Replacing the long-range repulsion in an acyclic C₁₂H₁₄ non-Kekulé diradical by a short-range lower bound

The molecule is C₁₂H₁₄, with the SMILES [CH2]C=CC(=C)C=C(C=C)C([CH2])=C. Its 12 carbons, numbered in that order, have one π orbital each, and the 11 bonds are 1–2–3–4–5, 6–7–8–9, 10–11, 4–6, 7–10 and 10–12. The Hamiltonian is H = −t Σ hᵢⱼ + U Σ nᵢ↑nᵢ↓ + Σ Vᵢⱼ(nᵢ − 1)(nⱼ − 1), where hᵢⱼ = Σσ (c†ᵢσ cⱼσ + h.c.) hops along a bond. Here t = 2.4 eV and U = 11.13 eV. The geometry is idealized as flat, with bonds of 1.4 Å and 120° angles; 1–2–3–4, 2–3–4–6, 3–4–6–7, 4–6–7–10, 6–7–8–9 and 6–7–10–11 are trans. The last sum has each pair of atoms once. At r Å apart, Vᵢⱼ is the Mataga–Nishimoto form U/(1 + Ur/14.4) rounded to 0.01 eV, which at the shortest distances gives 5.35 eV at 1.40 Å, 3.87 eV at 2.425 Å and 3.52 eV at 2.80 Å.

E₀ is the lowest energy of this finite Pariser–Parr–Pople model with 12 π electrons. How much of the repulsion can a short-range model keep, while staying below it as an operator?

Bounds are rounded outwards (lower ones down, upper ones up), and the uniform repulsion W is rounded down. Errors come from the printed numbers.

Up to one-body terms the repulsion is ½Σᵢⱼ Vᵢⱼnᵢnⱼ, with Vᵢᵢ = U. Some of its rows are:
atom 1: 11.13, 5.35, 3.87, 2.88, 2.62, 2.34, 1.95, 1.87, 1.58, 1.68, 1.47, 1.65
atom 2: 5.35, 11.13, 5.35, 3.87, 3.52, 2.88, 2.34, 2.27, 1.87, 1.95, 1.68, 1.87
atom 3: 3.87, 5.35, 11.13, 5.35, 3.87, 3.87, 2.88, 2.62, 2.09, 2.34, 1.95, 2.27
atom 4: 2.88, 3.87, 5.35, 11.13, 5.35, 5.35, 3.87, 3.52, 2.62, 2.88, 2.34, 2.62
atom 5: 2.62, 3.52, 3.87, 5.35, 11.13, 3.87, 3.52, 3.87, 2.88, 2.62, 2.27, 2.27
atom 6: 2.34, 2.88, 3.87, 5.35, 3.87, 11.13, 5.35, 3.87, 2.88, 3.87, 2.88, 3.52

Put xᵢ = nᵢ − 1, so that Σxᵢ = 0; all eigenvalues below are on such neutral vectors. If V − W is positive semidefinite on them, dropping ½x·(V − W)x can only lower the energy. This is Onsager's argument, and it leaves the repulsion W and a one-body potential. The simpler model's ground state, tried in the full H, also gives an upper bound. A uniform on-site W can be as large as V's least eigenvalue, 4.576 eV, whose charge pattern is (0.02, −0.07, 0.15, −0.35, 0.11, 0.39, −0.58, 0.29, −0.09, 0.46, −0.13, −0.18). With W = 4.57 eV, the dropped term's mean in H's numerical ground state is spread over V's eigenvectors as follows.

eigenvalue v | ⟨x²⟩ along it | ½(v − 4.57)⟨x²⟩
4.576 | 0.5314 | 0.002
4.806 | 0.4780 | 0.056
5.206 | 0.4557 | 0.145
5.317 | 0.4446 | 0.166
6.142 | 0.3834 | 0.301
6.749 | 0.2165 | 0.236
6.989 | 0.2321 | 0.281
7.743 | 0.1654 | 0.262
10.157 | 0.1079 | 0.301
11.186 | 0.0746 | 0.247
17.422 | 0.0303 | 0.195

A small semidefinite program then chooses, for each of three ranges, a W that is positive semidefinite on neutral vectors and makes that mean nearly least, and V − W ⪰ 0 is checked exactly after rounding. The longest-ranged W is not shown. The table has each entry where some W isn't 0.

atom or pair | V | W on-site | W up to one bond
1 | 11.13 | 7.32 | 7.89
2 | 11.13 | 3.74 | 6.05
3 | 11.13 | 5.92 | 5.91
4 | 11.13 | 3.34 | 6.20
5 | 11.13 | 6.53 | 6.73
6 | 11.13 | 5.50 | 5.82
7 | 11.13 | 4.18 | 6.10
8 | 11.13 | 4.58 | 5.71
9 | 11.13 | 5.91 | 6.67
10 | 11.13 | 4.04 | 6.47
11 | 11.13 | 6.08 | 6.14
12 | 11.13 | 5.85 | 7.08
1–2 | 5.35 | 0 | 1.38
2–3 | 5.35 | 0 | 0.52
3–4 | 5.35 | 0 | 0.92
4–5 | 5.35 | 0 | 0.96
4–6 | 5.35 | 0 | 0.78
6–7 | 5.35 | 0 | 0.69
7–8 | 5.35 | 0 | 0.80
7–10 | 5.35 | 0 | 0.87
8–9 | 5.35 | 0 | 0.77
10–11 | 5.35 | 0 | 1.10
10–12 | 5.35 | 0 | 1.22

Each interacting model's energy is certified by Barta's inequality in Lieb's cone of spin-reflection-positive states, in about 6.1 s. The best determinant found, which breaks spin symmetry with |n↑ − n↓| up to 0.78, gives −17.536 eV, which is 2.035 eV above the last row's upper bound. Errors are measured from that bound, as shares of this correlation energy.

W | largest eigenvalue of V − W | dropped term's mean in H's state | Σ⟨nᵢ↑nᵢ↓⟩ in the simpler model | E₀ ≥ | E₀ ≤ | lower bound's error
none (Hartree) | 17.42 | 9.321 | degenerate | −32.618 | – | 641%
uniform on-site | 12.85 | 2.192 | 1.85 | −22.063 | −19.209 | 122%
on-site | 12.31 | 1.498 | 1.73 | −21.244 | −19.358 | 82%
up to one bond | 9.39 | 0.749 | 1.65 | −20.373 | −19.510 | 39%
up to two bonds | 6.59 | 0.470 | 1.62 | −20.067 | −19.543 | 24%
all of V | 0.00 | 0.000 | 1.56 | −19.572 | −19.571 | –

Cutting V off in the fluctuations x, while keeping the one-body potential, isn't safe. Taking U alone or U and the bonds' Vᵢⱼ as W leaves least eigenvalues of −6.55 and −8.59 eV in V − W, and gives energies of about −13.410 and −19.524 eV, both above E₀.